One electron in N₂H₂¹⁵⁺, with neighbouring nuclei 0.5 bohr apart

Nuclei of charges 7, 1, 7 and 1 are fixed in order round a rhombus of side 0.5 bohr, starting at a 120° corner. In atomic units and in the continuum, an electron has h = −∇²/2 − Σ Zₖ/rₖ. Bound its lowest level E.

Final and intermediate bounds are rounded outwards (lower ones down, upper ones up), with their coefficients rounded in the safe direction and distances between nuclei down. Gaps come from the printed bounds.

1. The united atom. With kinetic shares 7/16, 1/16, 7/16, 1/16, h is an average of atoms of charge 16, so E ≥ −16²/2 = −128.

2. One function on each nucleus. With K = (κ² − ∇²)/2, each 1/rₖ is K/κ on e^(−κrₖ) and at most K/(2κ) on its K-orthogonal complement (Coulomb Sturmians). In K's inner product their normalized overlap is S = (1 + κd)e^(−κd) at distance d. So h's nth level is at least −κ²/2 if Σ Zₖ + λₙ ≤ 2κ, where λₙ is the nth largest eigenvalue of SₖₗZₗ.
At κ = 11.6, S is at most 0.0206 (d = 0.5) and 0.0005 (d = 0.5√3), and λ₁ is at most the largest row sum with the weights 1, 0.047, 1, 0.047:
nuclei 1 and 3: 7 + 7.094·0.0206 ≤ 7.147
nuclei 2 and 4: 1 + (14·0.0206 + 0.047·0.0005)/0.047 ≤ 7.137
As 16 + 7.147 ≤ 2·11.6, E ≥ −11.6²/2 = −67.28.

3. A ball around each nucleus. For any vector field F, −∇² ≥ div F − F². Take F outward, of size Z(1 − x²) with x = r/a, in disjoint balls of radius a, and zero outside. In a ball that leaves the potential −W, with W ≤ Z²(1 − x²)²/2 + 2Zx/a + Σ Zₖ/(dₖ − ax), summed over the other nuclei at distances dₖ. That sum is convex, so it lies below its chord. The resulting quartic is convex for x ≥ 0.6, and below that x² − x⁴/2 ≥ 0.82x². Outside the balls the attraction is harmonic, so it peaks on a surface, where it's below W. Hence E ≥ −max W.
Nuclei 1 and 3, a = 0.25: the chord runs from 9/0.5 = 18 to 9/0.25 = 36, so
W ≤ 42.5 + 74x − 49x² + 49x⁴/2 ≤ max(42.5 + 0.6·74 − 0.36·40.18, 92) = 92.
Nuclei 2 and 4, a = 0.25: the chord runs from 14/0.5 + 1/0.866 ≤ 29.16 to 14/0.25 + 1/0.616 ≤ 57.63, so
W ≤ 29.66 + 36.47x − x² + x⁴/2 ≤ max(29.66 + 0.6·36.47 − 0.36·0.82, 65.63) = 65.63.
So E ≥ −92.

4. A trial state. Put e^(−s) at nucleus 1, with s = 7r. Its kinetic energy is (1/2)·7², and its potential is 7·v(s), with v = 1/s − (1/s + 1)e^(−2s).
Charge 7 at the centre: v = 1.
Charge 9 at distance 0.5: s = 3.5 and v ≥ 0.28454.
So E ≤ (1/2)·7² − 7·(7 + 9·0.28454) ≤ −42.42.

Result: −67.28 ≤ E ≤ −42.42. Relative to the trial state's total binding, 42.42, the gaps are 202% (united atom), 58.6% (Sturmians) and 117% (balls). A Gaussian basis gives −45.70 (uncertified), 21.58 above the lower bound and 3.28 below the upper. The nuclei repel by 77/0.5 + 1/(0.5√3) ≥ 155.15, so the total is at least 87.87, above the −49/2 of separated nuclei.

Second case. Nuclei of charges 7, 1, 7 and 1 are fixed in order round a rhombus of side 1.2 bohr, starting at a 120° corner.

1. The united atom. As in the last case.

2. A ball around each nucleus.
Nuclei 1 and 3, a = 0.6: the chord runs from 9/1.2 = 7.5 to 9/0.6 = 15, so
W ≤ 32 + 30.84x − 49x² + 49x⁴/2 ≤ max(32 + 30.84²/(4·40.18), 38.34) = 38.34.
Nuclei 2 and 4, a = 0.6: the chord runs from 14/1.2 + 1/2.078 ≤ 12.15 to 14/0.6 + 1/1.478 ≤ 24.01, so
W ≤ 12.65 + 15.20x − x² + x⁴/2 ≤ max(12.65 + 0.6·15.20 − 0.36·0.82, 27.35) = 27.35.
So E ≥ −38.34.

3. A trial state. Put e^(−s) at nucleus 1, with s = 7r. Its kinetic energy is (1/2)·7², and its potential is 7·v(s), with v = 1/s − (1/s + 1)e^(−2s).
Charge 7 at the centre: v = 1.
Charge 9 at distance 1.2: s = 8.4 and v ≥ 0.11904.
So E ≤ (1/2)·7² − 7·(7 + 9·0.11904) ≤ −31.99.

Result: −38.34 ≤ E ≤ −31.99. Relative to the trial state's total binding, 31.99, the gaps are 300% (united atom) and 19.8% (balls). The nuclei repel by 77/1.2 + 1/(1.2√3) ≥ 64.64, so the total is at least 26.3, above the −49/2 of separated nuclei.

Third case. Nuclei of charges 7, 1, 7 and 1 are fixed in order round a rhombus of side 2 bohr, starting at a 120° corner.

1. The united atom. As in the last case.

2. A ball around each nucleus.
Nuclei 1 and 3, a = 1: the chord runs from 9/2 = 4.5 to 9 = 9, so
W ≤ 29 + 18.5x − 49x² + 49x⁴/2 ≤ max(29 + 18.5²/(4·40.18), 23) ≤ 31.13.
Nuclei 2 and 4, a = 1: the chord runs from 14/2 + 1/3.464 ≤ 7.289 to 14 + 1/2.464 ≤ 14.41, so
W ≤ 7.789 + 9.121x − x² + x⁴/2 ≤ max(7.789 + 0.6·9.121 − 0.36·0.82, 16.41) = 16.41.
So E ≥ −31.13.

3. A trial state. Put e^(−s) at nucleus 1, with s = 7r. Its kinetic energy is (1/2)·7², and its potential is 7·v(s), with v = 1/s − (1/s + 1)e^(−2s).
Charge 7 at the centre: v = 1.
Charge 9 at distance 2: s = 14 and v ≥ 0.071428.
So E ≤ (1/2)·7² − 7·(7 + 9·0.071428) ≤ −28.99.

Result: −31.13 ≤ E ≤ −28.99. Relative to the trial state's total binding, 28.99, the gaps are 342% (united atom) and 7.4% (balls). The nuclei repel by 77/2 + 1/(2√3) ≥ 38.78, so the total is at least 7.65, above the −49/2 of separated nuclei.